Is there a gap in a weighted Motzkin chain?

Each site of an infinite chain has the states |0⟩, |u⟩, |d⟩, and H = Σhᵢ, where hᵢ acts on 2 consecutive sites as P₁ + P₂ + P₃ + P₄, with orthogonal projectors on
P₁: |0u⟩ − 3|u0⟩
P₂: |d0⟩ − 4|0d⟩
P₃: |00⟩ − 3|ud⟩
P₄: |du⟩
Bound Δ, the infimum of the positive spectrum over all finite defects and domain walls between zero-energy states.

All bounds are rounded outwards (lower ones down, upper ones up). The percentage width comes from the printed bounds, as does the percentage after “at least”, which is rounded down.

The moves conserve the count N(u) − N(d). Up to period 3, the repeating patterns on which no term acts are u and d.

Upper bounds. H maps a finite defect in such patterns only to other shapes and positions of it, and any positive level among these is at least Δ (z is the Bloch phase per step, tried at ±1). A search of hundreds of defects for low levels gave these examples:
- …ddd uuu… cannot move. On it H = 1.
- …ddd 0 ddd… only hops, in steps of 1. On it 17H = 17 − 4z − 4z⁻¹. At z = 1 this is 9/17.
- …uuu 0 uuu… only hops, in steps of 1. On it 10H = 10 − 3z − 3z⁻¹. At z = 1 this is 2/5.
- …ddd 00 uuu… reaches more than 1000 shapes. Keeping 3, 10, 40, 200, 1000 of them, always adding the narrowest neighbour (widths up to 3, 4, 6, 13, 27), and minimizing ⟨H²⟩/⟨H⟩, which ignores zero modes, gives Δ ≤ 0.724, 0.178, 0.0690, 0.0686, 0.0686.

On 3 sites, h₁+h₂ splits the strings on which it acts into connected classes:
000 0ud u0d ud0: [[34,−51,0,−51], [−51,170,−51,0], [0,−51,313,−40], [−51,0,−40,163]]/170, characteristic polynomial 17000x⁴ − 68000x³ + 85000x² − 34000x + 9, eigenvalues 0.000265, 0.977, 1.02, 2.00
00u 0u0 u00 uud udu: [[2,−3,0,0,−3], [−3,10,−3,0,0], [0,−3,10,−3,0], [0,0,−3,9,0], [−3,0,0,0,19]]/10, characteristic polynomial (x − 1)(10000x⁴ − 40000x³ + 49100x² − 18200x + 729), eigenvalues 0.0454, 0.577, 1, 1.42, …
00d 0d0 udd d00 dud: [[177,−40,−51,0,0], [−40,170,0,−40,0], [−51,0,153,0,0], [0,−40,0,27,−51], [0,0,0,−51,323]]/170, characteristic polynomial (x − 1)(7225x⁴ − 28900x³ + 35725x² − 13650x + 576), eigenvalues 0.0480, 0.614, 1, 1.39, …
0uu u0u uu0: [[1,−3,0], [−3,10,−3], [0,−3,9]]/10, eigenvalues 0, 7/10, 13/10
0du d0u du0: [[330,−40,0], [−40,27,−51], [0,−51,323]]/170, characteristic polynomial (x − 2)(85x² − 170x + 13), eigenvalues (85 − 6√170)/85, (85 + 6√170)/85, 2
0dd d0d dd0: [[16,−4,0], [−4,17,−4], [0,−4,1]]/17, eigenvalues 0, 13/17, 21/17
duu (and 1 more with this spectrum): 1

Lower bounds. Let εₘ be the least nonzero level of m consecutive terms with open ends. Terms more than 1 apart commute, so their products are ≥ 0, and ‖h‖ ≤ 1. Squaring the block and adding its translates, as Knabe did, then gives Δ ≥ (mεₘ − 1)/(m − 1), which no length below makes positive. More flexibly, a semidefinite program makes Σᵢⱼhᵢhⱼ/(m − |i − j|) − γΣhᵢ/m + Y⊗1 − 1⊗Y ≥ 0 on the block, where Y acts on the excited states of m − 1 terms, within each class of strings that they connect. Over all translates Y cancels and only distant products are missing, so H² ≥ γH and Δ ≥ γ.
m | largest matrix | εₘ ≥ | in the class of | unknowns in Y | γ | seconds
2 | 5 | 0.000264 | 000 | 4 | fails (≈ −0.91) | 0.03
3 | 12 | 0.00620 | 0000 | 54 | fails (≈ −0.043) | 0.05
4 | 30 | 0.0120 | 00000 | 371 | 0.0260 | 0.3
5 | 76 | 0.0173 | 000000 | 2625 | 0.0463 | 9
6 | 196 | 0.0226 | 0000000 | – | not run | 0.2

What mattered at m = 4. Each version of that inequality is limited by a worst block state (uncertified), whose products at distance 0, 1, … add up to about the best γ, in units of its energy. With Y = 0 it has 49, 50, 1, ≈0% of its energy on successive terms, whereas Y forces equal shares.
version | % of its energy in the leading parts of h | products by distance | γ
Y = 0 | P₃: 50, P₄: 49, P₁: 1 | 1.000, −1.273, ≈0, ≈0 | none
no products beyond distance 1 | P₄: 48, P₃: 44, P₁: 5, P₂: 3 | 1.000, −1.367 | none
full | P₄: 56, P₃: 37, P₁: 5, P₂: 2 | 1.0000, −1.2795, 0.2928, 0.0127 | 0.0260

So 0.0463 ≤ Δ ≤ 0.0686, a width of 33% of the upper bound. The level ε₆ ≤ 0.0227, with 4, 19, 26, 26, 20, 5% of its energy on successive terms, lies at least 50% below Δ: the ends put it inside the bulk gap.